Two-sided Dirac bounds for a quark with scalar confinement

In the continuum in three dimensions (ħ = c = 1, unit mass), the radial Dirac equations are G′ + κG/r = (1 + S + E − V)F and F′ − κF/r = (1 + S − E + V)G, with V = −0.6e^(−r)/r and S = 0.4√r. The less singular solution is taken at r = 0. Bound the lowest level above −1 for κ = −1, κ = −2 and κ = 1. Errors are relative to E.

Bounds are rounded outwards (lower ones down, upper ones up). Errors come from the printed numbers.

Eliminating F shows that Q = ∫[(G′ + κG/r)²/(1 + S + E − V) + (1 + S − E + V)G²] dr vanishes on an eigenfunction. Its denominator is positive for E > −1, as V ≤ S. Completing the square with any guess y(r) for −F/G gives Q ≥ ∫(1 + y²)(L − E)G² dr, where L = V + ((1 + S)(1 − y²) + y′ − 2κy/r)/(1 + y²). So E ≥ inf L. Since Q falls as E rises, any G with Q < 0 at a trial energy puts a level below it (Talman's minimax). Averages are taken in G². From a simple start, and with coefficients from convex optimization, each step adds the term that does best and can be rounded and proved in interval arithmetic, with near ties going to the shorter formula. A few of the others, picked by rank, are compared with it, using unrounded and uncertified optima. The tables give L at a few radii, the lower bound's error, and the time to round and prove it. Errors are measured from the middle of a validated node count's interval.

Take κ = −1.
1. With y = 0.336, L = V + (0.887104(1 + S) + 0.672/r)/1.112896 ≥ 1.4988, tightest at r ≈ 1.1.
2. Adding r e^(−2r) removes 27% of the error. That gain would be 94% as large with r/√(25 + r²) and 8.6% with r/(0.5 + r). With y = 0.343 − 0.034r e^(−2r), y′ + 2y/r = 0.686/r + 0.034(2r − 3)e^(−2r) and L ≥ 1.5009, tightest at r ≈ 0.30 and 1.4.
A node count gives 1.50662 < E < 1.50663.
step | L(0.2) | L(0.6) | L(1.2) | L(2.1) | L(4) | error | time
1 | 1.5027 | 1.5017 | 1.4990 | 1.5117 | 1.5830 | 0.52% | 20 ms
2 | 1.5047 | 1.5043 | 1.5016 | 1.5070 | 1.5719 | 0.38% | 90 ms
G = r e^(−1.1r) has ⟨V + S⟩ ≈ 0.136167 and ⟨1.1²/(2.5105 + S − V)⟩ ≈ 0.374247, whose sum is below 0.5105, so E ≤ 1.5105 (0.26%). G = r^0.89 e^(−1.01r) has ⟨V + S⟩ ≈ 0.115916 and ⟨(0.11/r + 1.01)²/(2.5084 + S − V)⟩ ≈ 0.392466, whose sum is below 0.5084, so E ≤ 1.5084 (0.12%). The Schrödinger equation gives about 1.658, rest mass included, which these bounds exclude even without the node count.

Take κ = −2.
1. With y = 0.23, L = V + (0.9471(1 + S) + 0.92/r)/1.0529 ≥ 1.798, tightest at r ≈ 2.5.
2. Adding r/√(100 + r²) removes 94% of the error. That gain would be 94% as large with e^(−0.1r). With y = 0.1545 + 0.316r/√(100 + r²), y′ + 4y/r = 0.618/r + 1.264(125 + r²)/(100 + r²)^(3/2) and L ≥ 1.8253, tightest at r ≈ 2.9.
3. Adding e^(−2r) removes 71% of the error. That gain would be 97% as large with r/√(0.25 + r²). With y = 0.15 + 0.327r/√(100 + r²) + 0.009e^(−2r), y′ + 4y/r = 0.6/r + 1.308(125 + r²)/(100 + r²)^(3/2) + 0.018(2/r − 1)e^(−2r) and L ≥ 1.82643, tightest at r ≈ 2.3.
A node count gives 1.826899 < E < 1.826900.
step | L(0.8) | L(1.7) | L(2.7) | L(3.9) | L(6) | error | time
1 | 1.977 | 1.818 | 1.799 | 1.831 | 1.926 | 1.6% | 20 ms
2 | 1.8365 | 1.8285 | 1.8254 | 1.8261 | 1.8280 | 0.088% | 0.1 s
3 | 1.82753 | 1.82682 | 1.82656 | 1.82735 | 1.82678 | 0.026% | 0.2 s
G = r² e^(−0.86r) has ⟨V + S⟩ ≈ 0.623930 and ⟨0.86²/(2.8332 + S − V)⟩ ≈ 0.209165, whose sum is below 0.8332, so E ≤ 1.8332 (0.34%). G = r² e^(−1.08√(r² + 4)) has ⟨V + S⟩ ≈ 0.624702 and ⟨(1.08r/√(4 + r²))²/(2.8279 + S − V)⟩ ≈ 0.203191, whose sum is below 0.8279, so E ≤ 1.8279 (0.055%).

Take κ = 1.
1. With y = −0.34, L = V + (0.8844(1 + S) + 0.68/r)/1.1156 ≥ 1.49, tightest at r ≈ 1.3.
2. Adding r/(0.5 + r) removes 98% of the error. That gain would be 95% as large with 1/(1 + r). With y = −2.53 + 2.917r/(0.5 + r), y′ − 2y/r = 5.06/r − 5.834(1 + 4r)/(1 + 2r)² and L ≥ 1.8186, tightest at r ≈ 3.0.
3. Adding e^(−r) removes 41% of the error. That gain would be 95% as large with r/√(4 + r²). With y = −2.85 + 3.281r/(0.5 + r) + 0.21e^(−r), y′ − 2y/r = 5.7/r − 6.562(1 + 4r)/(1 + 2r)² − 0.21(2 + r)e^(−r)/r and L ≥ 1.8209, tightest at r ≈ 1.2 and 3.7.
A node count gives 1.82427 < E < 1.82428.
step | L(0.5) | L(1.5) | L(2.5) | L(3.8) | L(6) | error | time
1 | 1.51 | 1.50 | 1.52 | 1.57 | 1.67 | 18% | 20 ms
2 | 1.8579 | 1.8231 | 1.8200 | 1.8217 | 1.8584 | 0.31% | 0.1 s
3 | 1.8619 | 1.8217 | 1.8229 | 1.8211 | 1.8357 | 0.19% | 0.3 s
G = r² e^(−0.91r) has ⟨V + S⟩ ≈ 0.599286 and ⟨(3/r − 0.91)²/(2.8287 + S − V)⟩ ≈ 0.229346, whose sum is below 0.8287, so E ≤ 1.8287 (0.24%).

Without the node counts, the best bounds above put E(−2) − E(−1) between 0.3180 and 0.3270, and E(1) − E(−2) between −0.0070 and 0.0023, which leaves the sign of this spin–orbit splitting open.